Cutting a C₂₀H₁₂ hydrocarbon with one square and four hexagons into fragments: lower bounds in the Hubbard model

The molecule is C₂₀H₁₂, with the SMILES C1=Cc2c1ccc1cc3c(ccc4ccccc43)cc21. Its 20 carbons, numbered in that order, have one π orbital each, and the 24 bonds are 1–2–…–18, 19–20, 1–4, 3–20, 7–20, 9–18, 10–19 and 13–18. The Hamiltonian is H = −t Σ hᵢⱼ + U Σ nᵢ↑nᵢ↓, where hᵢⱼ = Σσ (c†ᵢσ cⱼσ + h.c.) hops along a bond. Here t = 1 and U = 4, so energies are in units of t.

We bound E₀, the lowest energy of this finite lattice model with 20 π electrons, using interacting pieces of at most six atoms.

Bounds are rounded outwards (lower ones down, upper ones up), unless marked “about”. Gaps and percentages come from the printed numbers.

From above, the best determinant found, which breaks spin symmetry with |n↑ − n↓| up to 0.81, gives −10.918 and a matrix-product state of bond dimension 300 gives E₀ ≤ −13.090, with a hopping energy of −22.1. For a lower bound, put xᵢ = nᵢ − 1 and qᵢ = xᵢ²/2. Since Σxᵢ = 0, the on-site terms equal 4Σqᵢ. If H is cut into pieces, E₀ is at least the sum of their lowest eigenvalues, each taken over all electron numbers N and spins S (Anderson's bound).

Start with the squares and hexagons. Each term is shared equally among those of the five pieces that contain it. Like pieces share a row.

piece | how many | N, S | energy ≥
−(h₁₂ + h₁₄ + h₂₃) − (1/2)h₃₄ + 4(q₁ + q₂) + 2(q₃ + q₄) | 1 | 4, 0 | −2.180
−(1/2)(h₃₄ + h₇,₂₀) − (h₃,₂₀ + h₄₅ + h₅₆ + h₆₇) + 2(q₃ + q₄ + q₇ + q₂₀) + 4(q₅ + q₆) | 2 | 6, 0 | −3.833
−(h₇₈ + h₈₉ + h₁₀,₁₉ + h₁₉,₂₀) − (1/2)(h₇,₂₀ + h₉,₁₀) + 2(q₇ + q₉ + q₁₀ + q₂₀) + 4(q₈ + q₁₉) | 1 | 6, 0 | −3.634
−(h₁₃,₁₄ + h₁₄,₁₅ + h₁₅,₁₆ + h₁₆,₁₇ + h₁₇,₁₈) − (1/2)h₁₃,₁₈ + 2(q₁₃ + q₁₈) + 4(q₁₄ + q₁₅ + q₁₆ + q₁₇) | 1 | 6, 0 | −3.688

So E₀ ≥ −2.180 − 2×3.833 − 3.634 − 3.688 = −17.168. The pieces' ground states disagree: ⟨h₃₄⟩ is 0.06 in {1, 2, 3, 4} but 0.61 in {3, 4, 5, 6, 7, 20} (the trial state has 0.79), and ⟨q₃⟩ is 0.087 in {1, 2, 3, 4} but 0.154 in {3, 4, 5, 6, 7, 20} (the trial state has 0.108). Moving a little of a term to the piece where it contributes the higher energy raises the sum.

The next table tunes the shares, then adds a free-electron piece that spans the whole graph (its minimum is −Σ|one-electron levels|), and then lets overlapping pieces trade terms Sᵢ·Sⱼ, xᵢxⱼ and longer hops that cancel in the sum. A piece that lies inside a larger one is dropped.

pieces | how many | atoms in each | equal | tuned | free piece | trades | gap/hopping energy | seconds
bonds | 24 | 2 | −32.07 | −32.01 | −23.07 | −23.07 | 45% | 5.3
stars (an atom and its neighbours) | 20 | 3–4 | −18.93 | −16.41 | −16.37 | −16.30 | 15% | 8.2
connected triples | 36 | 3 | −21.18 | −19.29 | −18.47 | −18.45 | 24% | 15
squares and hexagons | 5 | 4–6 | −17.17 | −16.93 | −16.75 | −16.64 | 16% | 9.2
connected sets of four | 59 | 4 | −20.77 | −15.75 | −15.75 | −15.16 | 9.4% | 130
bonds with all their neighbours | 21 | 4–6 | −18.21 | −15.03 | −15.03 | −14.48 | 6.3% | 100

For the bonds with all their neighbours, the three steps remove 62%, 0% and 11% of the equal shares' gap. The stars end above the squares and hexagons, although the latter have up to six atoms. Without the free piece, the tuned bonds do worse than simply dropping U, which gives about −27.41.

Here is a whole certificate on the squares and hexagons, with the shares from the column “free piece” rounded. A piece's slack is its mean in the trial state less its bound.

piece | copies | N, S | energy ≥ | slack
−h₁₂ − 0.9(h₁₄ + h₂₃) − 0.6h₃₄ + 4(q₁ + q₂) + 1.2(q₃ + q₄) | 1 | 4, 0 | −2.082 | 0.322
−0.3h₃₄ − 0.7h₃,₂₀ − 0.9(h₄₅ + h₆₇) − h₅₆ − 0.6h₇,₂₀ + 2.8(q₃ + q₄) + 4(q₅ + q₆) + 2.4q₇ + 2.5q₂₀ | 1 | 6, 0 | −2.751 | 0.790
−0.8(h₇₈ + h₈₉ + h₁₀,₁₉ + h₁₉,₂₀) − 0.2h₇,₂₀ − 0.3h₉,₁₀ + 1.6(q₇ + q₉ + q₁₀) + 4(q₈ + q₁₉) + 1.5q₂₀ | 1 | 6, 0 | −2.454 | 0.573
−0.5(h₉,₁₀ + h₁₃,₁₈) − 0.6h₉,₁₈ − 0.9(h₁₀,₁₁ + h₁₂,₁₃) − h₁₁,₁₂ + 2.4(q₉ + q₁₀) + 4(q₁₁ + q₁₂) + 2.1(q₁₃ + q₁₈) | 1 | 6, 0 | −2.819 | 0.862
−0.9h₁₃,₁₄ − 0.3h₁₃,₁₈ − (h₁₄,₁₅ + h₁₅,₁₆ + h₁₆,₁₇) − 0.8h₁₇,₁₈ + 1.9(q₁₃ + q₁₈) + 4(q₁₄ + q₁₅ + q₁₆ + q₁₇) | 1 | 6, 0 | −3.163 | 0.337
−0.1(h₁₄ + h₂₃ + h₃₄ + h₄₅ + h₆₇ + h₁₀,₁₁ + h₁₂,₁₃ + h₁₃,₁₄) − 0.3h₃,₂₀ − 0.2(h₇₈ + h₇,₂₀ + h₈₉ + h₉,₁₀ + h₁₀,₁₉ + h₁₃,₁₈ + h₁₇,₁₈ + h₁₉,₂₀) − 0.4h₉,₁₈ | 1 | free | −3.552 | 0.846

So E₀ ≥ −2.082 − 2.751 − 2.454 − 2.819 − 3.163 − 3.552 = −16.821. The slacks add up to 3.730, which is this certificate's gap up to rounding, and 23% of that lies in the piece on {9, 10, 11, 12, 13, 18}. The best entry in the table of all the cuts gives −14.48 ≤ E₀ ≤ −13.090.